Temple and Schur bounds for Fe₄ as a sulfide-bridged cubane

Site 1 is Fe²⁺ (s = 2); sites 2, 3, 4 are Fe³⁺ (s = 5/2). H = Σ J Sᵢ·Sⱼ over 6 bonds (model values, cm⁻¹):
J = 250 on 2–4
J = 200 on 2–3, 3–4
J = 130 on 1–3
J = 100 on 1–2, 1–4
Bound E(S), the lowest energy of total spin S, and find the ground state's spin.

Bounds are rounded outwards (lower ones down, upper ones up), and the terms of Schur's sum are rounded up. Errors and differences come from the printed numbers.

With S(…) summing spins, H is H₀ = 250 S₂·S₄ + 200 S(2,4)·S₃ + 100 S₁·S(2,3,4) plus V = 30 S₁·S₃. If S(2,4) and S(2,3,4) have spins a and b, H₀ has Kambe's levels ε = 25 a(a+1) + 50 b(b+1) + 50 S(S+1) − 3362.5. Also 30 S₁·S₃ ≥ −30×2×(5/2 + 1) = −210.

By Weyl, a sector's nth level is at least its nth ε − 210; ρ is this bound for n = 2. Its first Kambe state has ⟨H⟩ = η ≥ E, where each bond of V adds J × projection factors × the dot product of the groups it joins. V's squared elements w to other states follow from 6j symbols, and only nonzero ones are listed. Temple gives E ≥ η − Σw/(ρ − η) if η < ρ. The Schur complement gives E ≥ L if L < ρ and Σ w/(ε − 210 − L) ≤ η − L.

S = 1/2, 10 multiplets: (a, b) = (1, 3/2) at ε = −3087.5, (2, 3/2) at −2987.5, (0, 5/2) at −2887.5, (3, 3/2) at −2837.5, …
  η = −3087.5 + 30×(7/5)×(−9/2) = −3276.5, and ρ = −3197.5.
  To (1, 5/2) at −2837.5: w = 30²×14/25 = 504
  Temple: E ≥ −3276.5 − 504/79 ≥ −3282.88.
  Schur: L = −3278.69 works, as 504/231.19 ≤ 2.1801 ≤ 2.19.

S = 3/2, 17 multiplets: (a, b) = (2, 1/2) at ε = −2987.5, (1, 3/2) at −2937.5, (3, 1/2) at −2837.5, (2, 3/2) at −2837.5, …
  η = −2987.5 + 30×(7/3)×(−3/2) = −3092.5, and ρ = −3147.5.
  To (2, 3/2) at −2837.5: w = 30²×7 = 6300
  Temple fails, as η ≥ ρ.
  Schur: L = −3152.51 works, as 6300/105.01 ≤ 59.995 ≤ 60.01.

Diagonalization certifies −3278.47666 ≤ E(1/2) ≤ −3278.47665. Errors from that upper end, relative to η − E ≈ −3276.5 + 3278.47665 = 1.97665, with Schur and Ritz keeping the lowest Kambe states exactly:
  Weyl: ≥ −3297.5 (962%)
  Temple: ≥ −3282.88 (223%)
  1 to 3 states: ≥ −3278.69 (11%), ≤ −3276.5 (100%)
  5 states: ≥ −3278.47666 (<0.01%), ≤ −3278.47665 (<0.01%)
Second-order perturbation theory, −3276.5 − 504/250 ≈ −3278.516, is too low by 2.0% of η − E.

For other spins Weyl gives E(5/2) ≥ −2947.5 from (2, 1/2), E(7/2) ≥ −2547.5 from (1, 3/2), E(9/2) ≥ −1897.5 from (0, 5/2), and no less for the rest. So S = 1/2 is lowest, by between −3152.51 + 3278.47665 = 125.96665 and −3092.5 + 3278.47666 = 185.97666 cm⁻¹.